The Neumann gap of a polyomino of 21 squares

· · · · A · ·
· · B C D · E
· · · F G H I
· J K L M N O
P Q R S T U ·

With ∂ψ/∂n = 0 on the boundary of these 21 unit squares, the continuum −∇² has λ₁ = 0. Bound λ₂. Where does the comparison with a graph lose?

Bounds are rounded outwards (lower ones down, upper ones up). Widths come from the printed bounds.

Let m be the mean of ψ on a square. Over adjacent pairs, Σ(m − m′)² ≤ ∫|∇ψ|², and the variance within the squares is at most ∫|∇ψ|²/π². Adding the variances between and within them gives 1/λ₂ ≤ 1/a + 1/π², where a is the gap of the squares' graph Laplacian.

Dropping CF, FL, HN, IO, QR, RS, ST and TU leaves a tree. Join every pair of squares by its path. By Cauchy–Schwarz, 21/a is at most the largest total length of the paths through one link.

link | smaller side | sizes | each side's summed distances to it | total length
GM | ABCDEFGHI | 9, 12 | 15, 26 | 9×12 + 12×15 + 9×26 = 522
LM | JKLPQRS | 7, 14 | 13, 30 | 7×14 + 14×13 + 7×30 = 490
KL | JKPQR | 5, 16 | 7, 45 | 5×16 + 16×7 + 5×45 = 417
DG | ABCD | 4, 17 | 4, 45 | 4×17 + 17×4 + 4×45 = 316
JK | JPQ | 3, 18 | 3, 62 | 3×18 + 18×3 + 3×62 = 294
GH | EHI | 3, 18 | 3, 47 | 3×18 + 18×3 + 3×47 = 249
MN | NOU | 3, 18 | 2, 45 | 3×18 + 18×2 + 3×45 = 225
JQ | PQ | 2, 19 | 1, 80 | 2×19 + 19×1 + 2×80 = 217
HI | EI | 2, 19 | 1, 65 | 2×19 + 19×1 + 2×65 = 187
CD | BC | 2, 19 | 1, 63 | 2×19 + 19×1 + 2×63 = 183
PQ | P | 1, 20 | 0, 99 | 20 + 99 = 119
EI | E | 1, 20 | 0, 84 | 20 + 84 = 104
BC | B | 1, 20 | 0, 82 | 20 + 82 = 102
KR | R | 1, 20 | 0, 67 | 20 + 67 = 87
AD | A | 1, 20 | 0, 65 | 20 + 65 = 85
NO | O | 1, 20 | 0, 64 | 20 + 64 = 84
NU | U | 1, 20 | 0, 64 | 20 + 64 = 84
LS | S | 1, 20 | 0, 56 | 20 + 56 = 76
FG | F | 1, 20 | 0, 52 | 20 + 52 = 72
MT | T | 1, 20 | 0, 49 | 20 + 49 = 69

So a ≥ 7/174 and λ₂ ≥ 0.0400. The full Laplacian has the diagonal (1, 1, 3, 3, 1, 3, 4, 3, 3, 2, 3, 4, 4, 4, 2, 1, 3, 3, 3, 3, 2). With 0.186 taken off it, the pivots are 0.814, 0.814, 1.59, 0.955, 0.814, 1.77, 1.21, 1.98, 1.08, 1.81, 2.26, 1.62, −0.660, 11.7, 1.77, 0.814, 0.892, 0.567, 0.493, 2.11, 0.188. Only M's is negative, so a > 0.186 and λ₂ ≥ 0.182. From above, try a bilinear ψ with these corner values:

  ·   ·   ·   ·  −9  −8   ·   ·
  ·   ·  −6  −6  −7  −8 −13 −13
  ·   ·  −7  −5  −5  −7 −11 −12
  ·  18  15   4  −2  −6  −9 −10
 23  20  15   8   1  −4  −7 −10
 23  21  16   9   2  −3  −5   ·

Summed from A to U, ∫|∇ψ|² = (10 + 10 + 16 + 28 + 16 + 306 + 82 + 88 + 30 + 106 + 526 + 328 + 160 + 78 + 34 + 40 + 156 + 300 + 300 + 156 + 52)/6 = 1411/3, ∫ψ² = (2308 + 1300 + 1198 + 1654 + 5410 + 288 + 940 + 2494 + 3984 + 10456 + 4228 + 436 + 352 + 1560 + 2932 + 17050 + 11742 + 5334 + 1050 + 114 + 838)/36 = 18917/9 and ∫ψ = −3/2. Without its mean, ψ gives λ₂ ≤ 0.224. On triangles of diameter h, Crouzeix–Raviart elements with Liu's correction, and conforming linear ones, give these lower and upper bounds:

h | edges | lower | upper | width/upper | time
1 | 140 | 0.196 | 0.224 | 13% | 7 ms
1/2 | 532 | 0.203 | 0.215 | 5.6% | 10 ms
1/4 | 2072 | 0.2068 | 0.2110 | 2.0% | 30 ms
1/8 | 8176 | 0.2080 | 0.2097 | 0.81% | 0.2 s (also bounding λ₃ to λ₆)

Test each step on an accurate normalized trial state, of energy 0.2088 (uncertified). Its Σ(m − m′)² is 0.186, which is 89% of that energy. Its means carry 98.4% of the norm, and their Rayleigh quotient on the graph is 0.189, against a ≈ 0.187. The largest jumps in m are 0.17 at KL, 0.15 at RS, 0.13 at QR and 0.13 at JK.